Consistent marginals for the spin-1 XYZ chain with single-ion anisotropy and rhombic anisotropy

Each site n ∈ ℤ has a spin Sₙ of length 1 (ħ = 1), and

H = Σₙ [−SˣₙSˣₙ₊₁ − 0.25 SʸₙSʸₙ₊₁ − 0.8 SᶻₙSᶻₙ₊₁ + (Sᶻₙ)² − 0.5 [(Sˣₙ)² − (Sʸₙ)²]].

Bound the ground-state energy per site, e, by requiring a cluster's density matrix to look translation invariant.

Gaps and percentages come from the printed, rounded numbers, unless stated otherwise.

On S₁S₂S₃, sharing each term equally among its copies gives

K = −(1/2) (Sˣ₁Sˣ₂ + Sˣ₂Sˣ₃) − (1/8) (Sʸ₁Sʸ₂ + Sʸ₂Sʸ₃) − (2/5) (Sᶻ₁Sᶻ₂ + Sᶻ₂Sᶻ₃) + (1/3) [(Sᶻ₁)² + (Sᶻ₂)² + (Sᶻ₃)²] − (1/6) [(Sˣ₁)² − (Sʸ₁)² + (Sˣ₂)² − (Sʸ₂)² + (Sˣ₃)² − (Sʸ₃)²],

whose translates add up to H. The sectors of K begin at −0.777 for even parity of the number of steps down from all spins up and −0.78466 for odd. So e ≥ −0.78466 (bounds are verified and rounded outwards). Averaged over translations, the true state has the same reduced density matrix (marginal) on S₁S₂ and S₂S₃, and minimizing ⟨K⟩ under that condition raises the bound to −0.77791. To see what matters, each row below requires one more operator to have the same mean on all its copies in the cluster. Each was picked for its gain and simplicity, from up to 13 tried at that step.

operator | copies' means in the previous optimal density matrix | e ≥ | part of the full gain so far
(Sˣₙ)² | 0.995, 0.991, 0.995 | −0.78043 | 63%
(Sᶻₙ)² | 0.415, 0.460, 0.415 | −0.77791 | 100%

The multipliers of these conditions add terms that cancel between translates. Rounded, they give the certificate

K′ = −0.5 Sˣ₁Sˣ₂ − 0.5 Sˣ₂Sˣ₃ − 0.125 Sʸ₁Sʸ₂ − 0.125 Sʸ₂Sʸ₃ − 0.4 Sᶻ₁Sᶻ₂ − 0.4 Sᶻ₂Sᶻ₃ + 0.3 (Sᶻ₁)² + 0.4 (Sᶻ₂)² + 0.3 (Sᶻ₃)² − 0.2 [(Sˣ₁)² − (Sʸ₁)²] − 0.1 [(Sˣ₂)² − (Sʸ₂)²] − 0.2 [(Sˣ₃)² − (Sʸ₃)²] + 0.7 (Sˣ₁)² − 1.4 (Sˣ₂)² + 0.7 (Sˣ₃)².

The sectors of K′ begin at −0.776 for even parity and −0.778104 for odd. So e ≥ −0.77811. The last row's −0.77791 uses the multipliers before rounding, in a separate certificate.

On S₁…S₄, equal shares give −0.78012, and equal marginals on S₁S₂S₃ and S₂S₃S₄ give −0.77521.

operator | copies' means in the previous optimal density matrix | e ≥ | part of the full gain so far | lost if only this row is dropped (from unrounded values)
(Sᶻₙ)² | 0.420, 0.466, 0.466, 0.420 | −0.77809 | 41% | 29%
SˣₙSˣₙ₊₁ | 0.984, 0.978, 0.984 | −0.77655 | 73% | 3%
(Sˣₙ)²(Sˣₙ₊₁)² | 0.995, 0.993, 0.995 | −0.77524 | 99% | 27%

Rounded, the multipliers of these conditions give

K″ = −0.27 Sˣ₁Sˣ₂ − 0.56 Sˣ₂Sˣ₃ − 0.17 Sˣ₃Sˣ₄ − 0.08 Sʸ₁Sʸ₂ − 0.09 Sʸ₂Sʸ₃ − 0.08 Sʸ₃Sʸ₄ − 0.27 Sᶻ₁Sᶻ₂ − 0.26 Sᶻ₂Sᶻ₃ − 0.27 Sᶻ₃Sᶻ₄ + 0.19 (Sᶻ₁)² + 0.33 (Sᶻ₂)² + 0.31 (Sᶻ₃)² + 0.17 (Sᶻ₄)² − 0.12 [(Sˣ₁)² − (Sʸ₁)²] − 0.13 [(Sˣ₂)² − (Sʸ₂)²] − 0.13 [(Sˣ₃)² − (Sʸ₃)²] − 0.12 [(Sˣ₄)² − (Sʸ₄)²] + 0.49 (Sˣ₁)²(Sˣ₂)² − 0.86 (Sˣ₂)²(Sˣ₃)² + 0.37 (Sˣ₃)²(Sˣ₄)².

The sectors of K″ begin at −0.77523 for even parity and −0.77433 for odd. So e ≥ −0.77523. This beats the last row, because rounding has also made the shares of SʸₙSʸₙ₊₁, SᶻₙSᶻₙ₊₁ and (Sˣₙ)² − (Sʸₙ)² unequal. The full −0.77521 uses all the conditions, in a separate certificate.

Matrix-product states of bond dimension χ give e ≤ −0.77426 (χ = 2) and −0.77441 (χ = 4 to 32). The best product state found has −0.76563, so the correlation energy is about 0.00878. The table's three lower bounds impose no condition, equal means for the terms of H, and equal marginals. The gap from the third to −0.77441 is given relative to the correlation energy.

cluster | states | no condition | terms of H | marginals | gap | time
S₁S₂ | 9 | −0.824 | −0.824 | −0.824 | 565% | 0.02 s
S₁S₂S₃ | 27 | −0.78466 | −0.77791 | −0.77791 | 40% | 0.02 s
S₁…S₄ | 81 | −0.78012 | −0.77522 | −0.77521 | 9.1% | 0.06 s
S₁…S₅ | 243 | −0.7787 | −0.77456 | −0.77454 | 1.5% | 1 s

Hence −0.77454 ≤ e ≤ −0.77441. The lower bound comes from the marginals on S₁…S₅, by a separate certificate that is not printed. On S₁…S₅, operators outside H close 13% of the gap left at −0.77456.

uncertified mean | optimum on 3 spins | on 5 | trial state
SˣₙSˣₙ₊₁ | 0.979 | 0.983 | 0.984
SʸₙSʸₙ₊₁ | −0.050 | −0.046 | −0.046
SᶻₙSᶻₙ₊₁ | 0.044 | 0.038 | 0.038
(Sᶻₙ)² | 0.439 | 0.449 | 0.450
(Sˣₙ)² − (Sʸₙ)² | 0.430 | 0.442 | 0.443
(Sˣₙ)² | 0.996 | 0.996 | 0.996

The optimum has entropy under 0.01 bits on S₁S₂S₃ but 1.02 on S₁S₂, a drop that no translation-invariant state can have. On S₁…S₅ the drop is 1.0 bits.

With coefficient g on O = (Sˣₙ)² − (Sʸₙ)², equal marginals within S₁…S₄ and freshly optimized trial states with χ ≤ 16 give:

g | e ≥ | e ≤ | product state | gap | ⟨O⟩ at the optimum | in the trial state
−0.25 | −0.6698 | −0.6678 | −0.6602 | 26% | 0.403 | 0.410
−0.5 | −0.77521 | −0.77441 | −0.76563 | 9.1% | 0.440 | 0.443
−0.75 | −0.88951 | −0.88903 | −0.87891 | 4.7% | 0.474 | 0.474
−1 | −1.01202 | −1.01154 | −1.00000 | 4.2% | 0.506 | 0.506
−1.5 | −1.2817 | −1.2802 | −1.2656 | 10% | 0.574 | 0.569